Zero-point energy of ¹²C⁷⁵As from local energies

The ²Π state of ¹²C⁷⁵As, not rotating and with electron spin ignored, is modelled in cm⁻¹ on the whole line by

H = −4.71 d²/dx² + V, V = 39960y² + 300y³ + 1000y⁴, y = 1 − e⁻ˣ < 1.

Here x = 1.7(r − 1.793) for a bond length r in Å, and the reduced mass 10.343 u gives the kinetic coefficient K = 4.71. V was fitted to CCSD(T)/def2-TZVPP energies from 1.56 to 2.10 Å (rms error 3 cm⁻¹ about its unrounded minimum) and made to keep a single well outside that range; the rounded numbers define H.

Enclose the lowest eigenvalue E₀, and test the spectroscopic formulas for ¹²C⁷⁵As against it. All claims are about this model, not about experiment.

Bounds, including any figure marked "at least", are rounded outwards (lower ones down, upper ones up). Slacks and percentages come from the printed numbers.

Expanding, V = 39960(x² − 0.9925x³ + 0.5971x⁴ + …). Perturbation theory then gives levels Y₀₀ + ωₑ(v + ½) − ωₑxₑ(v + ½)², with ωₑ = 2√(4.71·39960) = 867.667217, ωₑxₑ = 4.480655 and Dunham's constant Y₀₀ = 0.039722.

A Morse curve D(y − η)² has levels (2v + 1)√(KD)(1 − η) − K(v + ½)². With D = 39950 and η = −2.4×10⁻⁵, V minus that curve is about −2.301×10⁻⁵ − 1.918y + 10y² + 300y³ + 1000y⁴, which is at least −0.05 (lowest at y = 0.034). So

E₀ ≥ √(4.71·39950)·1.000024 − 4.71/4 − 0.05 ≥ 432.56.

For A = d/dx + W(y), H = K A†A + U with U = V − KW² + K(1 − y)dW/dy, so E₀ ≥ min U. A linear W repeats the Morse comparison. A term wy² in W would cancel the 300y³ at w ≈ 0.346, and keeps U bounded below for |w| < √(1000/4.71) = 14.6. Take

W = −0.49625 + 92.12y + 0.345y²,
U ≈ 432.7253 − 0.004239y − 11.14y² + 0.6192y³ + 999.4y⁴.

U has minima 432.6943 at y = −0.075 and 432.6942 at y = 0.075, so E₀ ≥ 432.694. That removes 69% of the Morse bound's slack. It is still 0.059 under the best upper bound below, 432.752820. In an uncertified grid solution the discarded K⟨A†A⟩ accounts for 2.2×10⁻⁵ cm⁻¹, and the rest is the mean of U above the bound.

From above, take φ = exp(−91.6x − 92.1e⁻ˣ). Integrating by parts, 184.2⟨yⁿ⁺¹⟩ = (1 − n)⟨yⁿ⟩ + n⟨yⁿ⁻¹⟩, so ⟨y⟩ = 0.005429, ⟨y²⟩ = 0.00542888165, ⟨y³⟩ = 2.947×10⁻⁵ and ⟨y⁴⟩ = 8.8098×10⁻⁵. The kinetic energy is 4.71·91.6/2, and

E₀ ≤ ⟨H⟩ ≈ 215.718000 + 216.938111 + 0.008842 + 0.088098, at most 432.75306.

The local energy Hφ/φ ≈ 432.61 + 7.849y² + 300y³ + 1000y⁴ has variance σ² = 0.27654. Also V ≥ 40000(y + 8×10⁻⁵)² − 2, which puts E₁ above 1289. Temple's inequality, E₀ ≥ ⟨H⟩ − σ²/(E₁ − ⟨H⟩), then lowers ⟨H⟩ by 0.27654/(1289 − 432.75306) ≈ 0.000323, to E₀ ≥ 432.75272.

Now multiply φ by a polynomial F(y). Any positive ψ gives Barta's bound E₀ ≥ min Hψ/ψ, which is the factorization with W = −ψ′/ψ; a linear program chooses F for it. Temple's bound uses the F of lowest energy (Ritz's). Each slack is the distance below 432.752820, relative to the anharmonic shift |E₀ − ωₑ/2| = 1.08.

degree ≤ | Barta | slack | Temple | slack | Ritz (upper) | time
0 | 432.12 | 59% | 432.75272 | 0.0093% | 432.75306 | 200 ms
2 | 432.57 | 17% | 432.752738 | 0.0076% | 432.752862 | 400 ms
4 | 432.675 | 7.2% | 432.752818 | 0.00019% | 432.752820 | 500 ms
6 | 432.7516 | 0.11% | 432.752819 | 9.3×10⁻⁵% | 432.752820 | 700 ms
8 | 432.752779 | 0.0038% | 432.752819 | 9.3×10⁻⁵% | 432.752820 | 1.3 s

Barta's certificate for degree ≤ 6 is F = 1 − 0.0036154y − 0.014669y² − 0.1209y³ − 0.3799y⁴ − 0.2884y⁵. Its local energy dips to 432.75167 at y = −0.142, 432.75167 at y = −0.006 and 432.75167 at y = 0.116, while φ has an rms width of 0.073 in y. Sturm's theorem shows that neither F nor (H − 432.7516)(Fφ)/φ has a root with y ≤ 1.

Barta's bound passes Temple's for φ alone at degree 8. For ¹²C⁷⁵As the best enclosure is 432.752819 ≤ E₀ ≤ 432.752820 cm⁻¹. Hence ωₑ/2 = 433.83 is too high by at least 1.0, ωₑ/2 − ωₑxₑ/4 = 432.7134 is too low by at least 0.039 and ωₑ/2 − ωₑxₑ/4 + Y₀₀ = 432.753167 is too high by at least 0.00034.

Gaps and ratios use the printed bounds unless stated. Intermediate decimals and uncertified values are each rounded from full precision. The final lower bound is the table's at degree 6, and the worked certificates are lower rungs.